Critical couplings of the well r e^(−r) + r e^(−4r), from Birman–Schwinger traces

In the continuum in three dimensions, H = −∇² − g v(r) (ħ = 1, mass ½), with v(r) = r e^(−r) + r e^(−4r). Bound states with ℓ = 0 appear at couplings g₁ < g₂ < …. Bound the first two from the sums Tₙ = Σⱼ gⱼ⁻ⁿ, then repeat for v multiplied by e^(−r) and for v multiplied by r.

Bounds are rounded outwards (lower ones down, upper ones up). Percentages come from the printed numbers.

At zero energy the reduced radial function obeys f″ = −g v f. Starting from f(∞) = 1, it is regular when the Jost function D(g) = f(0) vanishes. In f = Σ(−g)ⁿfₙ, with f₀ = 1, each fₙ₊₁ is v fₙ integrated twice from infinity. With D = Σ(−g)ⁿdₙ:

v f₀ = r e^(−r) + r e^(−4r)
f₁ = (2 + r)e^(−r) + (1/32 + r/16)e^(−4r)
d₁ = 2 + 1/32 = 65/32 = 2.03125
v f₁ = (2r + r²)e^(−2r) + (65r/32 + 17r²/16)e^(−5r) + (r/32 + r²/16)e^(−8r)
f₂ = (7/8 + r + r²/4)e^(−2r) + (427/10000 + 461r/4000 + 17r²/400)e^(−5r) + (7/32768 + r/1024 + r²/1024)e^(−8r)
d₂ = 7/8 + 427/10000 + 7/32768 = 18798871/20480000 ≈ 0.9179136
d₃ ≈ 0.1783858, d₄ ≈ 0.01920353, d₅ ≈ 0.001311387

Decimals are shown rounded, and later steps use unrounded values. D is the determinant Π(1 − g/gⱼ) of a positive kernel, so T₁ = d₁, T₂ = d₁T₁ − 2d₂, and so on by Newton's identities:

T₂ = 4225/1024 − 18798871/10240000 = 23451129/10240000 ≈ 2.290149
T₃ = 304864677/65536000 − 244385323/131072000 + 30681044221/57330892800 ≈ 3.322511
T₄ ≈ 6.7488505 − 2.1021593 + 0.3623461 − 0.0768141 ≈ 4.932223
T₅ ≈ 7.344880

Positivity means Tₙ^(−1/n) < g₁ < Tₙ₋₁/Tₙ. By Bonferroni's inequalities, the first zero of D cut off at order n is a lower bound for odd n and an upper one for even n. A validated node count gives 0.67113864 < g₁ < 0.67113865, and brackets give each printed bound's relative error, from the middle of that interval.

n | Tₙ^(−1/n) | Tₙ₋₁/Tₙ | zero at order n
1 | 0.492 (27%) | none | 0.492 (27%)
2 | 0.660 (1.7%) | 0.887 (32%) | 0.740 (10%)
3 | 0.67015 (0.15%) | 0.690 (2.8%) | 0.6675 (0.54%)
4 | 0.67102 (0.018%) | 0.6737 (0.38%) | 0.67131 (0.026%)
5 | 0.671124 (0.0022%) | 0.67152 (0.057%) | 0.6711332 (0.00081%)

Four traces also define a 2×2 Ritz problem, (T₁ − gT₂)(T₃ − gT₄) = (T₂ − gT₃)², or g² − 9.395788g + 5.864994 = 0. Its roots G₁ ≈ 0.67232 and G₂ ≈ 8.7235 give g₁ ≤ 0.6724, 2.0 times closer than T₃/T₄, and g₂ ≤ 8.73. Taking G₂⁻⁴ ≈ 0.000173 out of T₄ raises that trace's bound from 0.6710259 to g₁ ≥ 0.6710318, which removes 5.2% of its error. Taking G₁⁻² ≈ 2.2123 out of T₂ gives g₂ ≥ 3.58, which is 15% below the node count's g₂ ≈ 4.1954.

For v multiplied by e^(−r):
v f₀ = r e^(−2r) + r e^(−5r)
f₁ = (1/4 + r/4)e^(−2r) + (2/125 + r/25)e^(−5r)
d₁ = 1/4 + 2/125 = 133/500 = 0.266
v f₁ = (r/4 + r²/4)e^(−4r) + (133r/500 + 29r²/100)e^(−7r) + (2r/125 + r²/25)e^(−10r)
f₂ = (7/512 + r/32 + r²/64)e^(−4r) + (683/300125 + 1511r/171500 + 29r²/4900)e^(−7r) + (7/125000 + r/3125 + r²/2500)e^(−10r)
d₂ = 7/512 + 683/300125 + 7/125000 ≈ 0.01600359
d₃ ≈ 0.0004146697, d₄ ≈ 5.951006×10⁻⁶
T₂ = 17689/250000 − 307397023/9604000000 ≈ 0.03874881
T₃ ≈ 0.0103071843 − 0.0042569559 + 0.0012440092 ≈ 0.007294238
T₄ ≈ 0.001940267 − 0.0006201203 + 0.0001103021 − 0.00002380402 ≈ 0.001406645
Then g² − 70.40756g + 337.5554 = 0, so 5.16366 ≤ g₁ ≤ 5.175 and, from T₂, 26.6 ≤ g₂ ≤ 65.3.

For v multiplied by r:
v f₀ = r²e^(−r) + r²e^(−4r)
f₁ = (6 + 4r + r²)e^(−r) + (3/128 + r/16 + r²/16)e^(−4r)
d₁ = 6 + 3/128 = 771/128 ≈ 6.023438
v f₁ = (6r² + 4r³ + r⁴)e^(−2r) + (771r²/128 + 65r³/16 + 17r⁴/16)e^(−5r) + (3r²/128 + r³/16 + r⁴/16)e^(−8r)
f₂ = (57/8 + 21r/2 + 27r²/4 + 2r³ + r⁴/4)e^(−2r) + (19437/200000 + 34239r/100000 + 39771r²/80000 + 461r³/2000 + 17r⁴/400)e^(−5r) + (57/524288 + 21r/32768 + 27r²/16384 + r³/512 + r⁴/1024)e^(−8r)
d₂ = 57/8 + 19437/200000 + 57/524288 ≈ 7.222294
d₃ ≈ 3.618942, d₄ ≈ 0.9917097
T₂ = 594441/16384 − 11833006029/819200000 ≈ 21.83721
T₃ ≈ 131.535081 − 43.503035 + 10.856826 ≈ 98.88887
T₄ ≈ 595.6509 − 157.7148 + 21.7985 − 3.9668 ≈ 455.7678
Then g² − 3.372871g + 0.6839057 = 0, so 0.216429 ≤ g₁ ≤ 0.21669 and, from T₂, 1.36 ≤ g₂ ≤ 3.16.

In these two cases node counts give g₁ ≈ 5.16460 and 0.216448, and g₂ ≈ 31.288 and 1.5701, so g₂/g₁ goes from 6.25 to 6.06 and 7.25. Bargmann's 1/T₁ now falls short of g₁ by 27% and 23%, and T₂^(−1/2) by 1.6% and 1.1%.